Moment hierarchy for the spin-1/2 Heisenberg model on the columnar dimer square lattice, J = (1, 0.6, 0.8)

Spins 1/2 sit on the infinite columnar dimer square lattice. Its 2D cell has two sites (A1, A2), and A2(−1,0) is A2 shifted by (−1,0) cells. Each cell's four bonds form three symmetry classes:
class 1, J₁ = 1: A1–A2 (making dimers)
class 2, J₂ = 0.6: A1–A2(−1,0) (making dimers)
class 3, J₃ = 0.8: A1–A1(0,1), A2–A2(0,1) (making chains)
H = Σ J Sᵢ·Sⱼ counts each bond once, with ħ = 1. Bound the ground-state energy per site, e.

Bounds and proved ranges are rounded outwards (lower ends down, upper ends up), and a tiny safety margin can shift even round values. Gaps and percentages come from the printed numbers.

Let c₁, c₂, c₃ be the means of ⟨S·S⟩ over each class. Then e = 0.5 c₁ + 0.3 c₂ + 0.8 c₃. Squares give a first bound. Their four-spin terms cancel by S×S = iS, and an unbonded pair is given its extreme S·S.
Let S be A1's spin, and L₁ the spin of A2, L₂ the spin of A2(−1,0) and L₃ the sum over A1(0,1), A1(0,−1). For U = −2.33 S − 0.5 L₁ − 0.27 L₂ − 0.37 L₃ + iS×(L₁ + 0.53 L₂ + 0.75 L₃) and V = 1.16 + S·(L₁ + 0.53 L₂ + 0.75 L₃),
  0 ≤ U†·U + V² = 5.417275 + 7.31 S·L₁ + 4.3905 S·L₂ + 5.8417 S·L₃ + L₁² + 1.065 L₁·L₂ + 1.495 L₁·L₃ + 0.283575 L₂² + 0.79605 L₂·L₃ + 0.558775 L₃².
On average S·L₁ = c₁, S·L₂ = c₂, S·L₃ = 2c₃, L₁² = 0.75, L₁·L₂ ≤ 0.25, L₁·L₃ ≤ 0.5, L₂² = 0.75, L₂·L₃ ≤ 0.5 and L₃² ≤ 2, so 7.31 c₁ + 4.3905 c₂ + 11.6834 c₃ ≥ −285097/32000.
Multiplying by 0.0684 gives e ≥ −0.6094 + R, with the remainder R = −0.000004 c₁ − 0.00032 c₂ + 0.00086 c₃ (rounded away from zero). Since c₁ ≤ 1/4, c₂ ≤ 1/4 and c₃ ≥ −3/4, R ≥ −0.00073. So e ≥ −0.6102.

Any state bounds e from above. These repeat a unit along the given cell vectors, perhaps with commuting or disjoint gates on top, so that interval arithmetic can evaluate them on the infinite lattice.
optimized unit | repeated by | e ≤
four unentangled spins | (1,0) (0,2) | −0.4 + 10⁻⁶
four spins with 8 commuting gates exp(−iθSᶻSᶻ), one a bond, in local axes | (1,0) (0,2) | −0.5171
one 16-site cluster | (2,0) (0,4) | −0.5166
one 16-site cluster joined by three 4-site gates | (2,0) (0,4) | −0.5381

The matrix ⟨P†Q⟩ over any list of operators is positive semidefinite in every state. A ground state averaged over symmetries keeps its energy, so entries can be equated under translations and 4 point operations, and many vanish or coincide by spin symmetries and time reversal. Optimizing over the remaining entries, or moments, is a semidefinite program, whose dual certificate is verified in interval arithmetic. The list is centred on A1, with 1 included, and reach is the sum of an operator's sites' distances from the centre, in bonds. For example, with A1, A2, A2(−1,0) as sites 0 to 2, the matrix's real part, summed over components, includes
P \ Q | S₀ | S₁ | S₂ | iS₀×S₁ | iS₀×S₂
S₀ | 3/4 | c₁ | c₂ | −c₁ | −c₂
S₁ | c₁ | 3/4 | ⟨S₁·S₂⟩ | c₁ | 0
S₂ | c₂ | ⟨S₁·S₂⟩ | 3/4 | 0 | c₂
iS₀×S₁ | −c₁ | c₁ | 0 | 3/8 − (1/2)c₁ | (1/2)⟨S₁·S₂⟩
iS₀×S₂ | −c₂ | 0 | c₂ | (1/2)⟨S₁·S₂⟩ | 3/8 − (1/2)c₂

rung | operators added (how many) | moments | e ≥ | relative gap to −0.5381 | uncertified c₁, c₂, c₃ | seconds
1 | Sᵢ to reach 1 (5) | 7 | −1.2001 | 123% | −0.75, −0.75, −0.75 | <0.1
2 | Sᵢ to reach 5 (61) | 95 | −1.2001 | 123% | −0.75, −0.75, −0.75 | <0.1
3 | Sᵢ·Sⱼ on bonds to reach 7 (64) | 248 | −0.8001 | 49% | −0.50, −0.50, −0.50 | 0.1
4 | Sᵢ×Sⱼ on bonds to reach 5 (36) | 406 | −0.5737 | 6.6% | −0.43, −0.28, −0.35 | 0.2
5 | rank-2 SᵢSⱼ on bonds to reach 5 (36) | 406 | −0.5737 | 6.6% | −0.43, −0.28, −0.35 | 0.3
6 | products of spins two steps apart to reach 2 (42) | 798 | −0.5673 | 5.4% | −0.42, −0.27, −0.34 | 0.7
7 | three-spin products to reach 3 (72) | 1332 | −0.5640 | 4.8% | −0.43, −0.27, −0.34 | 2
8 | Sᵢ to reach 8 (145); Sᵢ·Sⱼ on bonds to reach 11 (144); Sᵢ×Sⱼ on bonds to reach 11 (144); rank-2 SᵢSⱼ on bonds to reach 11 (144); products of spins two steps apart to reach 6 (282); three-spin products to reach 5 (136) | 6837 | −0.5581 | 3.7% | −0.43, −0.26, −0.33 | 150
Rank 2 is the symmetric traceless part of the tensor product, and pairs two steps apart get all three products. Three-spin products live on connected triples, as Sᵢ(Sⱼ·Sₖ) and Sᵢ·(Sⱼ×Sₖ). The levels of a three-arm star require c₁ + 2c₃ ≥ −1.25, but rungs 1, 2 and 3 have −2.25, −2.25 and −1.50. Rung 4 has −1.13.

Starting from rung 7's −0.5640, each group of operators is either dropped or extended by one shell, and the extensions' gains were used to choose rung 8:
operators | e ≥ if dropped | next reach (how many) | moments | e ≥ if extended
Sᵢ | −0.5707 | 6 (85) | 1619 | −0.5636
Sᵢ·Sⱼ on bonds | −0.5642 | 9 (100) | 1513 | −0.5639
Sᵢ×Sⱼ on bonds | −0.5706 | 7 (64) | 1620 | −0.5623
rank-2 SᵢSⱼ on bonds | −0.5640 | 7 (64) | 1620 | −0.5640
products of spins two steps apart | −0.5656 | 4 (138) | 1942 | −0.5626
three-spin products | −0.5673 | 4 (88) | 1560 | −0.5636
Of the extensions that were run, that of Sᵢ×Sⱼ on bonds gains most, 0.0017 or 6.6% of that rung's gap. Adding Sᵢ·Sⱼ on bonds gained 0.4 at first, but only 0.0002 of that is lost by dropping them now.

Rung 8 raises the −0.6102 worked out above to −0.5581, with a separate certificate that isn't printed. So −0.5581 ≤ e ≤ −0.5381, which is 0.1381 to 0.1581 below the unentangled state's −0.4. Quantum Monte Carlo on 960 sites at temperature 1/40 gives an uncertified −0.5450 ± 0.0001, 66% of the way from the lower bound to the upper. Minimizing and maximizing a mean under rung 7 and e ≤ −0.5381 bounds it too.
symmetry-averaged mean | rung 8, uncertified | best trial state | proved range
c₁ | −0.428 | −0.416 | −0.587 to −0.252
c₂ | −0.257 | −0.245 | −0.433 to −0.075
c₃ | −0.334 | −0.320 | −0.416 to −0.228
S·S on A1–A2(0,1) (2 steps) | 0.215 | not run | 0.144 to 0.245
S·S on A1–A2(−1,1) (2 steps) | 0.175 | not run | 0.039 to 0.238
S·S on A1–A1(1,1) (3 steps) | −0.158 | not run | −0.271 to 0.009
S·S on A1–A2(0,2) (3 steps) | −0.168 | not run | not run
S·S on A1–A1(1,2) (4 steps) | 0.147 | not run | not run

At other values of J₂, rung 7 and a state with commuting gates, its repeating unit and angles chosen afresh for each row, give these bounds, beside the rung's uncertified means:
J₂ | e ≥ | e ≤ | relative gap | c₁ | c₂ | c₃ | S·S on A1–A2(0,1)
0 | −0.5170 | −0.4533 | 14% | −0.50 | 0.00 | −0.34 | 0.22
0.2 | −0.5243 | −0.4711 | 11% | −0.48 | −0.12 | −0.34 | 0.22
0.4 | −0.5407 | −0.4923 | 9.8% | −0.45 | −0.20 | −0.34 | 0.22
0.8 | −0.5935 | −0.5456 | 8.8% | −0.40 | −0.32 | −0.33 | 0.21
1 | −0.6283 | −0.5779 | 8.7% | −0.37 | −0.37 | −0.32 | 0.21
1.4 | −0.7123 | −0.6545 | 8.8% | −0.32 | −0.46 | −0.29 | 0.18